Width of the first band of the optical superlattice 0.8 cos 2x − cos 8x − 1.5 cos 10x

An atom on the infinite line has H = −d²/dx² + V with V = 0.8 cos 2x − cos 8x − 1.5 cos 10x, of period π, in recoil units. Bound the width of band 1, counting the lowest as 1.

Bounds are rounded outwards (lower ones down, upper ones up). Percentages, and bounds on the width for this V, come from the printed numbers.

V is even, so by Floquet theory gap n lies between the levels aₙ and bₙ that grow out of cos nx and sin nx. Band 1 runs from a₀ to min(a₁, b₁), and bounding all three as below shows that these are a₀ and b₁. Subdividing the period proves V ≥ v = −1.81, against −3.3 from the amplitudes alone.

a₀ is the lowest level among 1, cos 2x, cos 4x, …, where
V × 1 = 0.8 cos 2x − cos 8x − 1.5 cos 10x
V cos 2x = 0.4 + 0.4 cos 4x − 0.5 cos 6x − 0.75 cos 8x − 0.5 cos 10x − 0.75 cos 12x
V cos 4x = 0.4 cos 2x − 0.5 cos 4x − 0.35 cos 6x − 0.5 cos 12x − 0.75 cos 14x
Twice the mean of f(H − E)g, for f and g up to cos 4x, is the matrix

  [−2E, 0.8, 0]
  [0.8, 4 − E, 0.4]
  [0, 0.4, 15.5 − E]

At E = −0.078 its pivots in Gaussian elimination (exact in sign) are 0.156, −0.0246 and 22.1. As one is negative, min–max gives a₀ < −0.078. On the omitted waves H − E ≥ q² + v − E, where q ≥ 6 is the wave number. So the Schur complement is at least the matrix minus Σ uuᵀ/(q² + v − E), with u each wave's column of couplings. For the lower bound take E = −0.095:

omitted | u | denominator
cos 6x | (0, −0.5, −0.35) | 36 − 1.81 + 0.095 = 34.285
cos 8x | (−1, −0.75, 0) | 64 − 1.81 + 0.095 = 62.285
cos 10x | (−1.5, −0.5, 0) | 100 − 1.81 + 0.095 = 98.285
cos 12x | (0, −0.75, −0.5) | 144 − 1.81 + 0.095 = 142.285
cos 14x | (0, 0, −0.75) | 196 − 1.81 + 0.095 = 194.285

The entries that change are
(1, 1): 0.19 − 1/62.285 − 2.25/98.285 ≈ 0.15105
(1, 2): 0.8 − 0.75/62.285 − 0.75/98.285 ≈ 0.78033
(2, 2): 4.095 − 0.25/34.285 − 0.5625/62.285 − 0.25/98.285 − 0.5625/142.285 ≈ 4.07218
(2, 3): 0.4 − 0.175/34.285 − 0.375/142.285 ≈ 0.39226
(3, 3): 15.595 − 0.1225/34.285 − 0.25/142.285 − 0.5625/194.285 ≈ 15.58677

The pivots become 0.151, 0.0410 and 11.8. As none is negative, a₀ ≥ −0.095.

b₁ is the lowest level among sin x, sin 3x, sin 5x, …, where
V sin x = −0.4 sin x + 0.4 sin 3x + 0.5 sin 7x + 0.25 sin 9x − 0.75 sin 11x
V sin 3x = 0.4 sin x + 0.9 sin 5x + 0.75 sin 7x − 0.5 sin 11x − 0.75 sin 13x
V sin 5x = 0.9 sin 3x + 0.75 sin 5x + 0.4 sin 7x − 0.5 sin 13x − 0.75 sin 15x
Up to sin 5x the matrix is

  [0.6 − E, 0.4, 0]
  [0.4, 9 − E, 0.9]
  [0, 0.9, 25.75 − E]

At E = 0.581 its pivots are 0.0190, −0.00205 and 420. As one is negative, b₁ < 0.581. For the lower bound take E = 0.571:

omitted | u | denominator
sin 7x | (0.5, 0.75, 0.4) | 49 − 1.81 − 0.571 = 46.619
sin 9x | (0.25, 0, 0) | 81 − 1.81 − 0.571 = 78.619
sin 11x | (−0.75, −0.5, 0) | 121 − 1.81 − 0.571 = 118.619
sin 13x | (0, −0.75, −0.5) | 169 − 1.81 − 0.571 = 166.619
sin 15x | (0, 0, −0.75) | 225 − 1.81 − 0.571 = 222.619

The entries that change are
(1, 1): 0.029 − 0.25/46.619 − 0.0625/78.619 − 0.5625/118.619 ≈ 0.018100333
(1, 2): 0.4 − 0.375/46.619 − 0.375/118.619 ≈ 0.388794687
(1, 3): 0 − 0.2/46.619 ≈ −0.004290096
(2, 2): 8.429 − 0.5625/46.619 − 0.25/118.619 − 0.5625/166.619 ≈ 8.411450550
(2, 3): 0.9 − 0.3/46.619 − 0.375/166.619 ≈ 0.891314212
(3, 3): 25.179 − 0.16/46.619 − 0.25/166.619 − 0.5625/222.619 ≈ 25.171540755

The pivots become 0.0181, 0.0602 and 9.09. As none is negative, b₁ ≥ 0.571.

So 0.649 ≤ b₁ − a₀ ≤ 0.676. With other numbers of waves in each sector:

waves | a₀ | b₁ | uncertainty/width | time
1 | [−0.16, 0.01] | [0.564, 0.601] | 31% | 2 ms
2 | [−0.095, −0.078] | [0.5710, 0.5810] | 4.1% | 2 ms
3 | [−0.095, −0.078] | [0.5710, 0.5810] | 4.1% | 2 ms
4 | [−0.095, −0.078] | [0.5712, 0.5765] | 3.4% | 2 ms
5 | [−0.0943, −0.0843] | [0.5712, 0.5758] | 2.2% | 2 ms
6 | [−0.094031, −0.093955] | [0.5713125, 0.5713208] | 0.013% | 2 ms
7 | [−0.09402968, −0.09402905] | [0.57131259, 0.57131296] | 0.00015% | 2 ms

The width therefore lies in [0.66534164, 0.66534264], about 67% of the free value 1 − 0.

A band's Wannier function is centred on x = 0 if its two edges have the same parity, and on π/2 otherwise (Kohn, Zak). Certified with up to 24 waves, and rounded outwards:

band | bottom | top | centre
1 | a₀ ≥ −0.095 | b₁ ≤ 0.572 | π/2
2 | a₁ ≥ 1.350 | b₂ ≤ 3.965 | π/2
3 | a₂ ≥ 4.037 | b₃ ≤ 8.951 | π/2

Changing one amplitude:

amplitude of cos 10x | width of band 1
1.5 | [0.652, 0.653]
0 | [0.659, 0.660]
−0.75 | [0.662, 0.663]
−1.5 | [0.665, 0.666]
−3 | [0.670, 0.671]
−4.5 | [0.675, 0.676]